Testing second-order perturbation theory for a particle on the 3-sphere

(a) A particle on the unit 3-sphere has H = −∇² + V with V = −2 cos²θ (ħ²/2m = 1), where θ is the angle from a pole. E₀ is its lowest energy. Let C be the energy through second order in P = V. First order is too high and the second-order term is negative, which suggests E₀ ≥ C. Prove or refute this.
(b) As in (a), with V = −4 cos²θ.
(c) As in (a), with V = −6 cos²θ.

Bounds are rounded outwards (lower ones down, upper ones up), and in the proof C is rounded towards E₀. Gaps and percentages come from the rounded numbers as printed.

(a) The ground state has no node, so work among functions of θ alone. Here ∇²ψ = ψ″ + 2ψ′ cot θ, with weight sin²θ. With c = cos θ ∈ [−1, 1], V = −2c².

Without P = −2c² the state is φ = 1, at energy 0. Averaging over the normalized measure, ⟨cⁿ⁺²⟩/⟨cⁿ⟩ = (n + 1)/(n + 4) and odd moments vanish, so ⟨c²⟩ = 1/4 and ⟨c⁴⟩ = 1/8. Then the first order is ⟨−2c²⟩ = −1/2. The correction gφ solves −∇²g = 2c² − 1/2, and matching powers gives g = c²/4. The second order is
  ⟨g(P + 1/2)⟩ = ⟨−c⁴/2 + c²/8⟩ = −1/16 + 1/32 = −1/32
so C = −1/2 − 1/32 = −17/32 = −0.53125.

Take ψ = 1 + c²/4, so that ψ′ = −(c/2) sin θ. Averaging over the normalized measure, ⟨cⁿ⁺²⟩/⟨cⁿ⟩ = (n + 1)/(n + 4) and odd moments vanish, so ⟨c²⟩ = 1/4, ⟨c⁴⟩ = 1/8 and ⟨c⁶⟩ = 5/64. Then
  norm = ⟨c⁴/16 + c²/2 + 1⟩ = 1/128 + 1/8 + 1 = 145/128
  kinetic = ⟨−c⁴/4 + c²/4⟩ = −1/32 + 1/16 = 1/32
  potential = ⟨−c⁶/8 − c⁴ − 2c²⟩ = −5/512 − 1/8 − 1/2 = −325/512
and E₀ ≤ (1/32 − 325/512)/(145/128) = −309/580 < −0.53275. That is less than C, so the claim is false.

A valid lower bound. For real W(θ), integrating ‖ψ′ + Wψ‖² by parts gives H = A†A + U, with A = d/dθ + W and U = V + div W − W², where div W = W′ + 2W cot θ. As A†A ≥ 0, E₀ ≥ inf U, and a number lies under U if the difference can be written with no negative term. With W = ac sin θ, U = a²c⁴ + (−a² + 4a − 2)c² − a, and inf U is largest near a = 0.527. For W = (13c/25) sin θ,
  div W = 52c²/25 − 13/25 and W² = 169c²/625 − 169c⁴/625
  U = 169c⁴/625 − 119c²/625 − 13/25
  U + 277/500 = 169c⁴/625 − 119c²/625 + 17/500 = (833/3125)(c² − 5/14)² + 12c⁴/3125 ≥ 0
so E₀ ≥ −277/500 = −0.554.

So −0.55400 ≤ E₀ ≤ −0.53275, a gap of 1.4% of the zero-point energy (1.47). Numerically (uncertified) E₀ ≈ −0.533233. On the same scale the lower bound misses it by 1.4%, and the upper by 0.033%. C = −0.53125 lies above the numerical E₀ by 0.13% of that scale.

(b) With c = cos θ ∈ [−1, 1], V = −4c².

Without P = −4c² the state is φ = 1, at energy 0. Averaging over the normalized measure, ⟨cⁿ⁺²⟩/⟨cⁿ⟩ = (n + 1)/(n + 4) and odd moments vanish, so ⟨c²⟩ = 1/4 and ⟨c⁴⟩ = 1/8. Then the first order is ⟨−4c²⟩ = −1. The correction gφ solves −∇²g = 4c² − 1, and matching powers gives g = c²/2. The second order is
  ⟨g(P + 1)⟩ = ⟨−2c⁴ + c²/2⟩ = −1/4 + 1/8 = −1/8
so C = −1 − 1/8 = −9/8 = −1.125.

Take ψ = 1 + c²/2, so that ψ′ = −c sin θ. Averaging over the normalized measure, ⟨cⁿ⁺²⟩/⟨cⁿ⟩ = (n + 1)/(n + 4) and odd moments vanish, so ⟨c²⟩ = 1/4, ⟨c⁴⟩ = 1/8 and ⟨c⁶⟩ = 5/64. Then
  norm = ⟨c⁴/4 + c² + 1⟩ = 1/32 + 1/4 + 1 = 41/32
  kinetic = ⟨−c⁴ + c²⟩ = −1/8 + 1/4 = 1/8
  potential = ⟨−c⁶ − 4c⁴ − 4c²⟩ = −5/64 − 1/2 − 1 = −101/64
and E₀ ≤ (1/8 − 101/64)/(41/32) = −93/82 < −1.1341. That is less than C, so the claim is false.

A valid lower bound. With W = ac sin θ, U = a²c⁴ + (−a² + 4a − 4)c² − a, and inf U is largest near a = 1.07. For W = c sin θ,
  div W = 4c² − 1 and W² = c² − c⁴
  U = c⁴ − c² − 1
  U + 5/4 = c⁴ − c² + 1/4 = (c² − 1/2)² ≥ 0
so E₀ ≥ −5/4 = −1.25.

So −1.2500 ≤ E₀ ≤ −1.1341, a gap of 4.1% of the zero-point energy (2.86). Numerically (uncertified) E₀ ≈ −1.14089. On the same scale the lower bound misses it by 3.8%, and the upper by 0.24%. C = −1.125 lies above the numerical E₀ by 0.56% of that scale.

(c) With c = cos θ ∈ [−1, 1], V = −6c².

Without P = −6c² the state is φ = 1, at energy 0. Averaging over the normalized measure, ⟨cⁿ⁺²⟩/⟨cⁿ⟩ = (n + 1)/(n + 4) and odd moments vanish, so ⟨c²⟩ = 1/4 and ⟨c⁴⟩ = 1/8. Then the first order is ⟨−6c²⟩ = −3/2. The correction gφ solves −∇²g = 6c² − 3/2, and matching powers gives g = 3c²/4. The second order is
  ⟨g(P + 3/2)⟩ = ⟨−9c⁴/2 + 9c²/8⟩ = −9/16 + 9/32 = −9/32
so C = −3/2 − 9/32 = −57/32 > −1.7813.

Take ψ = 1 + c², so that ψ′ = −2c sin θ. Averaging over the normalized measure, ⟨cⁿ⁺²⟩/⟨cⁿ⟩ = (n + 1)/(n + 4) and odd moments vanish, so ⟨c²⟩ = 1/4, ⟨c⁴⟩ = 1/8 and ⟨c⁶⟩ = 5/64. Then
  norm = ⟨c⁴ + 2c² + 1⟩ = 1/8 + 1/2 + 1 = 13/8
  kinetic = ⟨−4c⁴ + 4c²⟩ = −1/2 + 1 = 1/2
  potential = ⟨−6c⁶ − 12c⁴ − 6c²⟩ = −15/32 − 3/2 − 3/2 = −111/32
and E₀ ≤ (1/2 − 111/32)/(13/8) = −95/52 < −1.8269. That is less than C, so the claim is false.

A valid lower bound. With W = (bc³ + ac) sin θ, U = b²c⁸ + (2ab − b²)c⁶ + (a² − 2ab + 6b)c⁴ + (−a² + 4a − 3b − 6)c² − a, and inf U is largest near a = 1.77 and b = −0.399. For W = (179c/100 − 41c³/100) sin θ,
  div W = −123c⁴/50 + 839c²/100 − 179/100 and W² = −1681c⁸/10000 + 16359c⁶/10000 − 46719c⁴/10000 + 32041c²/10000
  U = 1681c⁸/10000 − 16359c⁶/10000 + 22119c⁴/10000 − 8141c²/10000 − 179/100
  U + 377/200 = (c² − 1/4)²[(1 − c²)(1107/800 − 1681c²/10000) + 267/6400] + (121/20480 − 7c²/1600) ≥ 0
so E₀ ≥ −377/200 = −1.885.

So −1.8850 ≤ E₀ ≤ −1.8269, a gap of 1.4% of the zero-point energy (4.17). Numerically (uncertified) E₀ ≈ −1.83406. On the same scale the lower bound misses it by 1.2%, and the upper by 0.17%. C = −1.78125 lies above the numerical E₀ by 1.3% of that scale.